Quantum Max Cut on a graph with 12 vertices and 18 edges

On 12 qubits, hᵢⱼ = (1 − SWAPᵢⱼ)/2 projects on a singlet. Bound the top eigenvalue λ of Σ hᵢⱼ over the 18 edges 1–2, 1–6, 2–3, 2–10, 3–4, 3–10, 4–5, 5–6, 5–7, 6–7, 7–8, 7–9, 7–12, 8–9, 9–10, 10–11, 10–12, 11–12.

Bounds are rounded outwards (lower ones down, upper ones up). Percentages come from the printed bounds, and the share of λ that the matching achieves is rounded down.

Any state's score bounds λ from below. A maximum cut, {1,3,5,8,9,11,12} | {2,4,6,7,10}, misses 2–10, 6–7, 8–9, 11–12, and scores 14/2 as a product state. Singlets on the matching 1–6, 2–3, 4–5, 7–12, 8–9, 10–11 leave 1/4 on the other edges, and score 6 + 12/4 = 9.

From above, a star of d edges has Σh ≤ (d+1)/2, so the positive parts of 2⟨h⟩ − 1 form a fractional matching. Its dual, yᵢ + yⱼ ≥ 1 with y = 1/2 on every vertex, gives λ ≤ (18 + 6)/2 = 12.

Squares of Hermitian operators are nonnegative, and expand by h² = h and {hᵢⱼ, hᵢₖ} = (hᵢⱼ + hᵢₖ − hⱼₖ)/2. Images are under the 4 symmetries generated by (1 4)(2 3)(5 6) and (1 4)(2 5)(3 6)(7 10)(8 11)(9 12).
  (3 − 2(h₁,₂ + h₁,₆))² = 9 − 6(h₁,₂ + h₁,₆) − 2h₂,₆, weight 7, 2 images
  (4 − 2h₇,₈ − h₇,₉ − 3h₇,₁₂)² = 16 − 8h₇,₈ − 4.5h₇,₉ − 10.5h₇,₁₂ − h₈,₉ − 3h₈,₁₂ − 1.5h₉,₁₂, weight 2, 2 images
  (4 − h₇,₉ − 2h₈,₉ − 3h₉,₁₀)² = 16 − 4.5h₇,₉ − 8h₈,₉ − 10.5h₉,₁₀ − h₇,₈ − 1.5h₇,₁₀ − 3h₈,₁₀, weight 2, 2 images
  (3 − 2(h₂,₃ + h₂,₁₀ + h₃,₁₀))² = 9 − 6(h₂,₃ + h₂,₁₀ + h₃,₁₀), weight 7, 2 images
  (3 − 2(h₇,₈ + h₇,₉ + h₈,₉))² = 9 − 6(h₇,₈ + h₇,₉ + h₈,₉), weight 4, 2 images
The weighted sum is ≥ 0, with constant 2×7×9 + 2×2×16 + 2×2×16 + 2×7×9 + 2×4×9 = 452. Dropping non-edges, each coefficient of −h should reach 42:
  1–2, 1–6, 3–4, 4–5: 7×6 = 42
  2–3, 5–6: 7×6 = 42
  2–10, 3–10, 5–7, 6–7: 7×6 = 42
  7–8, 10–11: 2×8 + 2×1 + 4×6 = 42
  7–9, 10–12: 2×2×4.5 + 4×6 = 42
  7–12, 9–10: 2×2×10.5 = 42
  8–9, 11–12: 2×1 + 2×8 + 4×6 = 42
So λ ≤ 452/42 < 10.7620.

Diagonalization certifies 9.96226 ≤ λ ≤ 9.96227. Measured from the lower end, the stars are 20% off and these squares 8.0%. At level k of a hierarchy, a semidefinite program finds the best sum of squares of degree-k polynomials in Paulis or swaps:
  Pauli level 1 (24 moments): λ ≤ 13.4455, 35% off
  swap level 1 (440 moments, 0.1 s): λ ≤ 10.1948, 2.3% off
  Pauli level 2 (440 moments, 0.4 s): λ ≤ 10.0346, 0.73% off
  swap level 1 plus products of two edges (1630 moments, 3 s): λ ≤ 9.96241, 0.0015% off

Uncertified ⟨h⟩ at swap level 1 (in brackets, the top eigenstate), for one edge of each symmetry class: 0.72 (0.71) on 1–2, 0.62 (0.67) on 2–3, 0.41 (0.32) on 2–10, 0.52 (0.58) on 7–8, 0.30 (0.25) on 7–9, 0.75 (0.79) on 7–12, 0.65 (0.61) on 8–9.

Total spin 6 scores 0. For each lower total spin S, the top eigenvalue, and its bound from swap level 1 with ⟨hS²⟩ = S(S+1)⟨h⟩ imposed:
  S = 5, irrep [11,1], dimension 12 − 1 = 11: x/2 ≈ 3.313, where x³ − 11x² + 32x − 20 = 0; bound 3.315
  S = 4, irrep [10,2], dimension 66 − 12 = 54: 6.122; bound 6.185
  S = 3, irrep [9,3], dimension 220 − 66 = 154: 7.711; bound 8.064
  S = 2, irrep [8,4], dimension 495 − 220 = 275: 9.101; bound 9.366
  S = 1, irrep [7,5], dimension 792 − 495 = 297: 9.552; bound 10.067
  S = 0, irrep [6,6], dimension 924 − 792 = 132: 9.962; bound 10.170
Only S = 0 and 1 have bounds reaching λ.

By the printed squares alone, the matching achieves 9/10.7620 ≥ 83.6% of λ.